Anharmonic zero-point energy of AlCl₂

In dimensionless normal coordinates q ∈ ℝ³, without rotational and Coriolis terms, model AlCl₂ by H = Σωᵢ(pᵢ² + qᵢ²)/2 + V₃ + V₄ + 0.008Σqᵢ⁶, with pᵢ = −i∂ᵢ. In cm⁻¹, ω₁ = 557 (Al–Cl stretch), ω₂ = 443 (Al–Cl stretch) and ω₃ = 144 (bend), and

V₃ = −58q₁²q₂ − 11q₂³ − 14q₂²q₃ + 9.7q₂q₃² − 1.5q₃³,
V₄ = 0.95q₁⁴ + 4.9q₁²q₂² − 2.6q₁²q₃² + 0.27q₂⁴ + 1.6q₂³q₃ − 1.1q₂²q₃² + 0.22q₃⁴.

These are the leading terms, rounded, of a fit to B3LYP/def2-TZVPP gradients, and the sextic wall is added by hand. Bound the lowest eigenvalue E. All claims are about this model, not about experiment.

Bounds, including any figure marked "at least", are rounded outwards (lower ones down, upper ones up), and the threshold for t is rounded up. Widths and percentages come from the printed numbers.

The wall is needed. Without it, the potential along q = t(0, −1, 1) is 293.5t² − 14.2t³ − 2.21t⁴, negative beyond t = 8.76, so a wave packet moved out there has arbitrarily low energy.

The harmonic ground state has energy 572, plus ¾(0.95 + 0.27 + 0.22) + ¼(4.9 − 2.6 − 1.1) = 1.38 from V₄ and 0.045 from the wall. So E ≤ 573.425. At second order, V₃'s mean slopes lower this by 40.65²/886 + 9.25²/288 = 2.162, and its three-quantum states by 0.692 (0.540 from q₁²q₂). The result, 570.571, is no bound.

For polynomials Wᵢ(q), ‖(∂ᵢ + Wᵢ)ψ‖² ≥ 0 says that pᵢ² ≥ ∂ᵢWᵢ − Wᵢ². So E ≥ L if the potential plus Σωᵢ(∂ᵢWᵢ − Wᵢ²)/2 − L is a sum of squares. A semidefinite program finds W and Gram matrices of sizes 13 and 7, which are then made exact and checked. The slack is the distance from L to the best upper bound, 570.605, relative to the 2.82 by which the harmonic state lies above that.

terms in Wᵢ | coefficients | L | slack | time
linear | 7 | 380.8 | 6730% | 100 ms
linear, and qᵢ², qᵢ³ | 12 | 509.5 | 2170% | 90 ms
any quadratic (without qᵢ³) | 17 | 538.0 | 1160% | 100 ms
cubic in qᵢ and one other mode | 30 | 570.32 | 10% | 100 ms
any cubic | 33 | 570.33 | 9.8% | 100 ms

Ritz's method gives E ≤ 571.283 with up to 2 quanta (10 states), 570.607 with up to 4 quanta (35 states) and 570.605 with up to 6 quanta (84 states). Up to 14 quanta change none of these digits.

The last certificate's largest terms are

W₁ ≈ q₁ − 0.077q₁q₂ − 0.002q₁q₃² + 0.002q₁q₂² − 0.002q₁q₂q₃
W₂ ≈ 0.999q₂ − 0.069 − 0.033q₁² − 0.025q₂q₃ − 0.025q₂²
W₃ ≈ 0.997q₃ − 0.048 + 0.028q₂q₃ − 0.021q₂² − 0.01q₃²

To first order, −58q₁²q₂ calls for 2·(−58)/1557 = −0.075 as the coefficient of q₁q₂ in W₁; the optimum has −0.077. The dual program is a relaxation: it minimizes the energy over moments of q that obey just these inequalities. The next table gives the fall in L when one Wᵢ alone is kept linear, and uncertified moments for linear W / cubic W / the best Ritz state.

mode | loss | ⟨q⟩ | ⟨q²⟩ | ⟨q⁴⟩
1 (557) | 36 | 0 | 0.664 / 0.504 / 0.504 | 40.05 / 0.63 / 0.76
2 (443) | 43 | −0.004 / 0.092 / 0.091 | 0.791 / 0.513 / 0.512 | 49.74 / 0.70 / 0.79
3 (144) | 1.4 | 0.116 / 0.064 / 0.064 | 1.216 / 0.507 / 0.507 | 92.29 / 0.79 / 0.77

Of the first row's slack, the second row (one-mode terms) removes 68%, and the fourth (those and pairs of modes) 99.85%. For this model of AlCl₂, 570.33 ≤ E ≤ 570.605, a width of 0.048% of E. The harmonic value 572 is too high by at least 1.3, and the second-order one is not excluded. With the wall raised from 0.008, the same methods give [570.52, 570.70] (width 0.18) at 0.024 and [570.79, 571.03] (width 0.24) at 0.08.

Gaps and ratios use the printed bounds unless stated. Intermediate decimals and uncertified values are each rounded from full precision. The final lower bound is the row 'any cubic', and needs its whole certificate, not just the terms printed.